Casimir bounds for spins 1 on a three-bladed propeller of triangles

All 7 sites have spin s = 1. H = Σ J Sᵢ·Sⱼ over 9 bonds:
J = 1 on 1–2, 1–3, 1–4, 1–5, 1–6, 1–7, 2–3, 4–5, 6–7
Bound E₀, the lowest of its 2187 energies, by splitting H into solvable pieces.

Bounds are rounded outwards (lower ones down, upper ones up). Gaps, the slack and its shares come from the printed numbers.

If H is a sum of pieces, E₀ is at least the sum of their lowest eigenvalues. S(A) sums the spins on the sites A, so S(A)² = Σ s(s+1) + 2Σ Sᵢ·Sⱼ. Two such spins of sizes a and b, coupled to c (written a ⊗ b → c), have S(A)·S(B) = [c(c+1) − a(a+1) − b(b+1)]/2. Images are under the 48 symmetries generated by (6 7), (4 5), (4 6)(5 7), (2 3) and (2 4)(3 5).

Minimizing each bond, E₀ ≥ −9×1×(1 + 1) = −18. That would need S₁·S(2…7) = −6×2 = −12, below its minimum −7.

A star is a site with some of its neighbours. A linear program shares the couplings among stars:
  0.5 S₁·S(2…7) ≥ −0.5×1×(6 + 1) = −3.5
  0.5 S₂·S(1,3) ≥ −0.5×1×(2 + 1) = −1.5; likewise S₃·S(1,2), S₄·S(1,5), S₅·S(1,4), S₆·S(1,7) and S₇·S(1,6)
Pairs in several pieces get their full J: 2×0.5 = 1 on 1–2, 2–3 (and pairs equivalent by symmetry). So E₀ ≥ −3.5 − 6×1.5 = −12.5. No weights do better: ⟨Sᵢ·Sⱼ⟩ = −7/6 on 1–2, 1–3, 1–4, 1–5, 1–6, 1–7; −11/6 on 2–3, 4–5, 6–7 obeys all such inequalities at this energy. But it makes S(1,2,3)² = 6 + 2×(−2×7/6 − 11/6) = −7/3, below its minimum 0.

Adding triangles:
  0.5 S(1,2,3)² ≥ 0; likewise S(1,4,5)² and S(1,6,7)²
Subtract the squares' s(s+1) terms, 4.5×2 = 9. So E₀ ≥ −9.

S(A)², S(B)² and S(A)·S(B) commute, so mixed pieces are solvable too, bonded or not:
  0.822 S₁·S(2…7) + 0.138 S(2…7)² is least at 1 ⊗ 2 → 1: 0.822×(−3) + 0.138×6 = −1.638
  −0.276 S(2,3)·S(4,5) + 0.092 S(2,3)² + 0.092 S(4,5)² is least at 2 ⊗ 2 → 4: −0.276×4 + 0.092×6 + 0.092×6 = 0 [3 images]
  0.178 S₁·S(2,3) + 0.178 S(2,3)² is least at 1 ⊗ 1 → 0: 0.178×(−2) + 0.178×2 = 0 [3 images]
Pairs in several pieces get their full J: 0.822 + 0.178 = 1 on 1–2; 0.356 + 0.276 + 2×0.184 = 1 on 2–3; 0.276 − 0.276 = 0 on 2–4 (and pairs equivalent by symmetry). Subtract the squares' s(s+1) terms, 3×2 = 6. So E₀ ≥ −1.638 − 6 = −7.638.

Any state's mean energy bounds E₀ from above. A collinear state with 2, 4, 6 down frustrates 1–3, 1–5, 1–7 and gives −6×1 + 3×1 = −3. In a coupled state Sᵢ acts as gᵢS(A) (projection theorem), with g = 1 at first. Joining A to B adds the energy K times the product S(A)·S(B), where K = Σ J gᵢgⱼ over the bonds between them:
  S₂ with S₃, 1 ⊗ 1 → 0: product (0 − 2 − 2)/2 = −2, K = 1, energy −2.
  S₁ with S₆, 1 ⊗ 1 → 1: product (2 − 2 − 2)/2 = −1, K = 1, energy −1; g scales by 1/2 and 1/2.
  S₄ with S₅, 1 ⊗ 1 → 0: product (0 − 2 − 2)/2 = −2, K = 1, energy −2.
  S(1,6) with S₇, 1 ⊗ 1 → 0: product (0 − 2 − 2)/2 = −2, K = 2×1×(1/2) = 1, energy −2.
So E₀ ≤ −3×2 − 1 = −7, with S = 0.

method | certified E₀ | relative gap to −7.0000
9 bonds | ≥ −18.0000 | 157%
+ 63 stars | ≥ −12.5000 | 79%
+ 3 triangles | ≥ −9.0000 | 29%
7 pieces as above | ≥ −7.6380 | 9.1%
best mixed pieces found (<0.1 s) | ≥ −7.6364 | 9.1%
SDP, ⟨O†O⟩ ≥ 0 for O linear in the spins (3 moments, <0.1 s) | ≥ −9.0001 | 29%
SDP, O quadratic (20 moments, <0.1 s) | ≥ −7.4787 | 6.8%
collinear | ≤ −3.0000 | 57%
coupled | ≤ −7.0000 | 0
diagonalization (blocks ≤ 105, <0.1 s) | −7.00001 to −6.99999 | <0.001%

Uncertified ⟨Sᵢ·Sⱼ⟩, averaged over images, in one of the degenerate ground states (coupled state in brackets): −0.333 (−0.333) on 1–2, −1.667 (−1.667) on 2–3. The last split's slack, −7 + 7.638 = 0.638, divides among its pieces by how far their means in that state (from unrounded correlations) exceed their minima:
piece | mean | minimum | share with images
−0.276 S(2,3)·S(4,5) + 0.092 S(2,3)² + 0.092 S(4,5)² | 0.123 | 0 | 58%
0.822 S₁·S(2…7) + 0.138 S(2…7)² | −1.368 | −1.638 | 42%
0.178 S₁·S(2,3) + 0.178 S(2,3)² | 0 | 0 | 0%